7 repelling beads joined by 10 springs

Classical beads a to g move in three dimensions. Each of the springs ab, af, bc, bd, cd, cf, de, df, dg, ef has the energy r²/2, and each of the 21 pairs of beads adds 1/r³, r being their distance. Springs can cross. Enclose the lowest energy E₀.

Bounds are rounded outwards (lower ones down, upper ones up), the best c down, and energies in other dimensions up. Gaps come from the printed bounds.

For any w > 0, 1/r³ ≥ m(w) − wr²/2 with m = (5/2)(w/3)^(3/5), and equality at w = 3/r⁵. Giving each pair a weight w leaves Σ m(w) plus a quadratic form in the positions, with the matrix Ω = L − L(w), where L is the springs' graph Laplacian and L(w) that of the weights. So Ω ⪰ 0 proves E₀ ≥ Σ m(w).

Equal weights. The degrees are 2, 3, 3, 5, 2, 4, 1, and det(λ − L) = λ(λ⁶ − 20λ⁵ + 156λ⁴ − 602λ³ + 1202λ² − 1168λ + 427). Its lowest nonzero root, 0.9234, must cover the eigenvalue 7w of L(w), so w = 0.1319 (rounded down) and E₀ ≥ 8.05.

Paths. There are 10, 10, 1 pairs at graph distances D = 1, 2, 3. Try w = c/D⁵. By Cauchy–Schwarz a pair's r² is at most D times the sum of r² along a shortest path, so it loads each spring there by c/D⁴, shared equally among such paths. The eight heaviest loads, divided by c, are
dg: 1 + 4/16 + 1/81 = 1.2623
bd: 1 + (17/6)/16 + (1/2)/81 = 1.1833
de: 1 + (5/2)/16 = 1.1563
af: 1 + (7/3)/16 + (1/2)/81 = 1.152
df: 1 + (11/6)/16 + (1/2)/81 = 1.1208
cd ef: 1 + (3/2)/16 = 1.0938
ab: 1 + (4/3)/16 + (1/2)/81 = 1.0895
cf: 1 + (4/3)/16 = 1.0833
Loads up to 1 keep Ω ⪰ 0, so c ≈ 0.7922. The unrounded c gives m ≈ 1.1245, 0.1406, 0.0416 and E₀ ≥ 12.69. Testing Ω directly allows c = 0.8591, for 13.32.

Free weights. E is convex in the Gram matrix of the beads, so its minimum in 6 dimensions is easy to find, and its unrounded distances give the best w, here rounded down.
pairs | D | r | w | m
ab | 1 | 1.308 | 0.782 | 1.11581
af | 1 | 1.327 | 0.728 | 1.06892
bc | 1 | 1.272 | 0.901 | 1.21479
bd | 1 | 1.343 | 0.687 | 1.03238
cd | 1 | 1.267 | 0.92 | 1.23010
cf | 1 | 1.296 | 0.819 | 1.14720
de | 1 | 1.317 | 0.758 | 1.09514
df | 1 | 1.290 | 0.839 | 1.16392
dg | 1 | 1.335 | 0.707 | 1.05031
ef | 1 | 1.268 | 0.916 | 1.22689
ac | 2 | 1.864 | 0.133 | 0.38546
ad | 2 | 1.997 | 0.0944 | 0.31380
ae | 2 | 2.386 | 0.0387 | 0.18378
be | 2 | 2.412 | 0.0367 | 0.17802
bf | 2 | 1.628 | 0.261 | 0.57763
bg | 2 | 2.274 | 0.0493 | 0.21251
ce | 2 | 2.095 | 0.0742 | 0.27159
cg | 2 | 2.343 | 0.0425 | 0.19440
eg | 2 | 2.151 | 0.0651 | 0.25108
fg | 2 | 2.607 | 0.0249 | 0.14105
ag | 3 | 3.207 | 0.00884 | 0.07578
Ω has the diagonal 0.215, 0.283, 0.11, 0.995, 0.111, 0.412, 0.102, and exact elimination finds only the positive pivots 0.215, 0.06, 0.007, 0.169, 0.004, 0.0007. So E₀ ≥ 14.1305. Weights of 14 digits (<0.01 s) give 14.137518, and with the best of 150 descents in 3D,
14.137518 ≤ E₀ ≤ 14.137519.

Relative to the upper bound, the gap is 43% with equal weights, 10% with paths, 5.8% with the best c and under 0.0001% with free weights. The relaxed optimum spans 3 dimensions (numerically), with Σx² = 6.22, 3.28, 1.27 along its principal axes. The best energies found in 1D (27.4047) and in 2D (14.8789) obey the same bound.